A spin-1 Coulomb problem with Weyl spin–orbit coupling, in a Zeeman field

In effective atomic units, H = ½p² + S·p − ½S_z − 1/r, with spin-1 matrices S. Enclose E, the lowest level with J_z = L_z + S_z = 1, in the 3D continuum.

Bounds are rounded outwards (lower ones down, upper ones up), and each ε up to which W ≥ 0 is proved is rounded down. Gaps and percentages come from the printed numbers.

Without the attraction, H₀ has the lowest band ½p² − √(p_x² + p_y² + (p_z − 0.5)²). At its minimum the spin lies along the field, and the energy is E₀ = −1²/2 − 0.5 = −1.

Absorbing the coupling into a matrix gauge field costs at most (1 + 1)/2, so the diamagnetic inequality gives E ≥ −0.5 − 1 − 0.5 = −2. Giving 0.245p² to the attraction puts its lowest level in this sector, n = 1, at −0.5/0.49. Then the band of H₀ − 0.245p² starts at −1²/1.02 − 0.5 = −151/102. Together, E ≥ −2.5009. From above, the trial function e^(−λr) with nℓ, m, spin = 1s, 0, +1 has ⟨H⟩ = 0.5λ² − λ − 0.5, and λ = 1 gives E ≤ −1.

To prove E ≥ ε, show that H − ε has no negative eigenvalue. For a share t of the kinetic energy, write H − ε = [t(p² + λ²)/2 − 1/r] + W. The bracket is diagonal in the Sturmians, which are Coulomb functions with the common exponent λ and ⟨1/r⟩ = 1, here times i^ℓ. Its entries are tλn − 1, with n = radial nodes + ℓ + 1, so only the first few are negative. If W ≥ 0, then W ≥ WP(PWP)⁻¹PW for any projector P (Aronszajn), and with P on a few Sturmians that leaves a finite matrix. For one function φ, with w = ⟨s, Wφ⟩ on each Sturmian s, the determinant changes sign, so that one negative eigenvalue is lifted, if ⟨φ, Wφ⟩ + Σw²/(tλn − 1) < 0. Sturmians left out of a table have w = 0.

Take t = 0.39, λ = 1.8 and ε = −1.99. Then the band of H₀ − 0.195p² starts at −1²/1.22 − 0.5 = −161/122. That is at least ε + tλ²/2 = −1.3582, so W ≥ 0. For the single Sturmian φ with nℓ, m, spin = 1s, 0, +1,
  Wφ = [1.098/r + 0.37 + S·p − ½S_z]φ.
The table has each operator's element between s and φ at λ = 1. By scaling, w is their sum with the weights 0.37/1.8 ≈ 0.20556, 1 and −0.5/1.8 ≈ −0.27778, plus 1.098 for s = φ.
s (nℓ, m, spin) | overlap | S·p | S_z | w | tλn − 1 | w²/(tλn − 1)
1s, 0, +1 | 1 | 0 | 1 | 1.026 | −0.298 | −3.532
2s, 0, +1 | −√2/2 | 0 | −√2/2 | 0.05107 | 0.404 | 0.0065
2p, 1, 0 | 0 | −√2/2 | 0 | −0.7071 | 0.404 | 1.238
2p, 0, +1 | 0 | √2/2 | 0 | 0.7071 | 0.404 | 1.238
The last column and ⟨φ, Wφ⟩ = 1.026 add up to −0.024 < 0. That lifts the bracket's only negative entry, so E ≥ −1.99.

A mixture φ = Σ c·s does better, at t = 0.4, λ = 1.5 and ε = −1.817. Then the band of H₀ − 0.2p² starts at −1²/1.2 − 0.5 = −4/3. That covers ε + tλ²/2 = −1.367. With ⟨X⟩ for ⟨s, Xφ⟩ at λ = 1.5,
  w = ⟨s, Wφ⟩ = 0.9·n·c + 0.692⟨1⟩ + ⟨S·p⟩ − 0.5⟨S_z⟩.
s (nℓ, m, spin) | c | ⟨1⟩ | ⟨S·p⟩ | ⟨S_z⟩ | w | tλn − 1 | w²/(tλn − 1)
1s, 0, +1 | 15 | 10.00 | −4.950 | 10.00 | 10.47 | −0.4 | −274.1
2s, 0, +1 | 0 | −7.071 | 0 | −7.071 | −1.358 | 0.2 | 9.221
2p, 1, 0 | 3 | 4.0000 | −10.607 | 0 | −2.439 | 0.2 | 29.74
2p, 0, +1 | −4 | −5.3333 | 10.607 | −5.3333 | 2.383 | 0.2 | 28.39
3s, 0, +1 | 0 | 0 | 2.858 | 0 | 2.858 | 0.8 | 10.21
3p, 1, 0 | 0 | −2.000 | 0 | 0 | −1.384 | 0.8 | 2.394
3p, 0, +1 | 0 | 2.667 | 0 | 2.667 | 0.5121 | 0.8 | 0.33
3d, 2, −1 | 0 | 0 | −4.243 | 0 | −4.243 | 0.8 | 22.50
3d, 1, 0 | 0 | 0 | 4.000 | 0 | 4.000 | 0.8 | 20.00
3d, 0, +1 | 0 | 0 | −2.887 | 0 | −2.887 | 0.8 | 10.42
Here Σ cw = 140.2 and the last column sums to −140.9. Their total is negative, so E ≥ −1.817.

Now P takes all Sturmians with n ≤ N. The upper bound is Rayleigh–Ritz's in the same shells, with its own λ, and both are checked in interval arithmetic.
N | functions | λ | t | lower | upper | gap/binding | seconds, given λ
1 | 1 | 1.7 | 0.42 | −1.97 | −1.00 | 1.4 | 0.009
2 | 4 | 1.6 | 0.38 | −1.793 | −1.55 | 0.35 | 0.009
3 | 10 | 1.6 | 0.347 | −1.713 | −1.678 | 0.050 | 0.01
5 | 31 | 1.6 | 0.34 | −1.69626 | −1.69546 | 0.0011 | 0.01
7 | 64 | 1.6 | 0.34 | −1.6958921 | −1.6958746 | 2.5e-5 | 0.01
10 | 136 | 1.6 | 0.34 | −1.695884532 | −1.695884478 | 7.8e-8 | 0.03
The binding energy obeys 0.695884478 ≤ E₀ − E ≤ 0.695884532, and relative gaps use its lower end. The earlier lower bounds fall short of the best upper one by 44% (diamagnetic inequality), 116% (shared kinetic energy), 42% (one-function projection) and 17% (mixture).

Perturbation theory from −1/2 adds −0.5 at first order, and −1 (ℓ = 1) at second order. Its total, −2.000, is below the best lower bound by 44% of the binding energy.

Keeping only the lowest angular momenta, at N = 7 and the same λ, with t searched afresh:
max ℓ | its weight in ψ at N = 10 (uncertified) | lower | upper
0 | 0.5789 | −1.96 | −0.99
1 | 0.3593 | −1.793 | −1.58
2 | 0.0585 | −1.7014 | −1.6910
3 | 0.0031 | −1.69608 | −1.69567
4 | 1.3e-4 | −1.695897 | −1.695867

At N = 7 and λ = 1.6, a small t leaves more Sturmians with tλn < 1, and a large t makes W ≥ 0 fail sooner:
t | 1/(tλ) | W ≥ 0 is proved up to ε = | lower
0.03 | 20.8 | −1.0539 | none found
0.09 | 6.94 | −1.1647 | −1.69647
0.2 | 3.13 | −1.3810 | −1.695920
0.34 | 1.84 | −1.6928 | −1.6958921
0.67 | 0.933 | −2.8728 | −2.88

The best Ritz function's moments (uncertified), with the first trial's in brackets, are ⟨1/r⟩ ≈ 1.21 (1.00), ⟨r⟩ ≈ 1.19 (1.50), ⟨S·p⟩ ≈ −1.31 (0) and ⟨S_z⟩ ≈ 0.874 (1.00).

Other levels, bounded the same way:
sector | level | lower | upper | level − E ≥ | ≤
J_z = 0 | 1 | −1.41483 | −1.41482 | 0.28105 | 0.28107
J_z = 2 | 1 | −1.24094 | −1.24093 | 0.45494 | 0.45496
J_z = −1 | 1 | −1.17169 | −1.17168 | 0.52419 | 0.52421

Varying a factor on the coupling:
factor | E₀ | binding at least | at most
0.3 | −0.545 | 0.52255 | 0.52256
0.7 | −0.745 | 0.60818 | 0.60819
1 | −1 | 0.69588 | 0.69589
1.4 | −1.48 | 0.82620 | 0.82621